Three-spin clusters in a Heisenberg magnet on the complete bipartite graph of 3 + 3 sites

Site i has spin sᵢ and spin vector Sᵢ (ħ = 1). Enclose the lowest eigenvalue E₀ of
  (a) H = 3S₁·S₄ + S₁·S₅ + 3S₁·S₆ + 3S₂·S₄ + 3S₂·S₅ + S₂·S₆ + S₃·S₄ + 3S₃·S₅ + 3S₃·S₆, with all spins 1/2
  (b) H = 3S₁·S₄ + S₁·S₅ + 2S₁·S₆ + S₂·S₄ + 3S₂·S₅ + 3S₂·S₆ + 3S₃·S₄ + 2S₃·S₅ + S₃·S₆, with all spins 1/2

Bounds are rounded outwards (lower ones down, upper ones up). Percentages come from the rounded numbers as printed.

(a) Giving each term its own lowest eigenvalue, E₀ ≥ −63/4. On the doublets of three spins ½, the swaps 2Sᵢ·Sⱼ + ½ act as reflections in mirrors 60° apart. So a cluster with couplings u, v, w has the levels −(u + v + w)/4 ± R/2, with R² = u² + v² + w² − uv − uw − vw, and a quartet at (u + v + w)/4. Split H into these parts:
  S₁·S₄ + S₂·S₄ has R² = 1 + 1 − 1 = 1, minimum −1
  S₁·S₅ + S₂·S₅ has R² = 1, minimum −1
  (1/2)S₁·S₆ + (1/2)S₂·S₆ has R² = 1/4 + 1/4 − 1/4 = 1/4, minimum −1/2
  (1/2)S₁·S₆ + (1/2)S₃·S₆ has R² = 1/4, minimum −1/2
  2S₁·S₄ + 2S₁·S₆ has R² = 4 + 4 − 4 = 4, minimum −2
  (1/2)S₂·S₆ + (1/2)S₃·S₆ has R² = 1/4, minimum −1/2
  2S₂·S₄ + 2S₂·S₅ has R² = 4, minimum −2
  S₃·S₄ + S₃·S₅ has R² = 1, minimum −1
  2S₃·S₅ + 2S₃·S₆ has R² = 4, minimum −2
The shared terms add up: 1 + 2 = 3 for S₁·S₄, S₂·S₄, S₂·S₅, S₃·S₅; 1/2 + 1/2 + 2 = 3 for S₁·S₆, S₃·S₆; 1/2 + 1/2 = 1 for S₂·S₆. So E₀ ≥ −21/2 = −10.5.

For an upper bound, take 2a + 2b + c, where a = (1,4)(2,5)(3,6), b = (1,6)(2,4)(3,5), c = (1,5)(2,6)(3,4) are products of singlets (↑↓ − ↓↑)/√2. Between two of them, Sᵢ·Sⱼ is −3/4 or 3/4 times the overlap if their bonds link i to j in an odd or even number of steps, and otherwise 0. So
  ⟨a|H|a⟩ = (3/4)(−3 − 3 − 3) = −27/4
  ⟨a|b⟩ = 1/4, ⟨a|H|b⟩ = (3/16)(−3 − 1 − 3 − 3 − 3 − 1 − 1 − 3 − 3) = −63/16
  ⟨a|c⟩ = 1/4, ⟨a|H|c⟩ = (3/16)(−3 − 1 − 3 − 3 − 3 − 1 − 1 − 3 − 3) = −63/16
  ⟨b|H|b⟩ = (3/4)(−3 − 3 − 3) = −27/4
  ⟨b|c⟩ = 1/4, ⟨b|H|c⟩ = (3/16)(−3 − 1 − 3 − 3 − 3 − 1 − 1 − 3 − 3) = −63/16
  ⟨c|H|c⟩ = (3/4)(−1 − 1 − 1) = −9/4
and ⟨H⟩ = [4·(−27/4) + 8·(−63/16) + 4·(−63/16) + 4·(−27/4) + 4·(−63/16) − 9/4]/[4 + 8·(1/4) + 4·(1/4) + 4 + 4·(1/4) + 1] = −477/52 ≤ −9.1730.

Hence −10.5 ≤ E₀ ≤ −9.1730, a gap of 14% of the trial energy's depth below the spectrum's mean (at 0). Numerically (uncertified) E₀ ≈ −9.1744, so the lower bound has over 99% of the slack.

(b) Term by term, E₀ ≥ −57/4. Split H into these parts:
  (1/2)S₁·S₄ + (1/2)S₂·S₄ has R² = 1/4, minimum −1/2
  S₁·S₅ + S₂·S₅ has R² = 1, minimum −1
  (1/2)S₁·S₄ + (1/2)S₃·S₄ has R² = 1/4, minimum −1/2
  2S₁·S₄ + 2S₁·S₆ has R² = 4, minimum −2
  (1/2)S₂·S₄ + (1/2)S₃·S₄ has R² = 1/4, minimum −1/2
  S₂·S₆ + S₃·S₆ has R² = 1, minimum −1
  2S₂·S₅ + 2S₂·S₆ has R² = 4, minimum −2
  2S₃·S₄ + 2S₃·S₅ has R² = 4, minimum −2
Here 1/2 + 1/2 + 2 = 3 for S₁·S₄, S₃·S₄; 1/2 + 1/2 = 1 for S₂·S₄; 1 + 2 = 3 for S₂·S₅, S₂·S₆. So E₀ ≥ −19/2 = −9.5.

For an upper bound, take 2a + 2b + c, where a = (1,4)(2,6)(3,5), b = (1,6)(2,5)(3,4), c = (1,5)(2,4)(3,6). So
  ⟨a|H|a⟩ = (3/4)(−3 − 3 − 2) = −6
  ⟨a|b⟩ = 1/4, ⟨a|H|b⟩ = (3/16)(−3 − 1 − 2 − 1 − 3 − 3 − 3 − 2 − 1) = −57/16
  ⟨a|c⟩ = 1/4, ⟨a|H|c⟩ = (3/16)(−3 − 1 − 2 − 1 − 3 − 3 − 3 − 2 − 1) = −57/16
  ⟨b|H|b⟩ = (3/4)(−2 − 3 − 3) = −6
  ⟨b|c⟩ = 1/4, ⟨b|H|c⟩ = (3/16)(−3 − 1 − 2 − 1 − 3 − 3 − 3 − 2 − 1) = −57/16
  ⟨c|H|c⟩ = (3/4)(−1 − 1 − 1) = −9/4
and ⟨H⟩ = [4·(−6) + 8·(−57/16) + 4·(−57/16) + 4·(−6) + 4·(−57/16) − 9/4]/[4 + 8·(1/4) + 4·(1/4) + 4 + 4·(1/4) + 1] = −33/4 = −8.25.

Hence −9.5 ≤ E₀ ≤ −8.25, a gap of 15% of the trial energy's depth below the spectrum's mean (at 0). Numerically E₀ ≈ −8.2971, so the lower bound has 96% of the slack.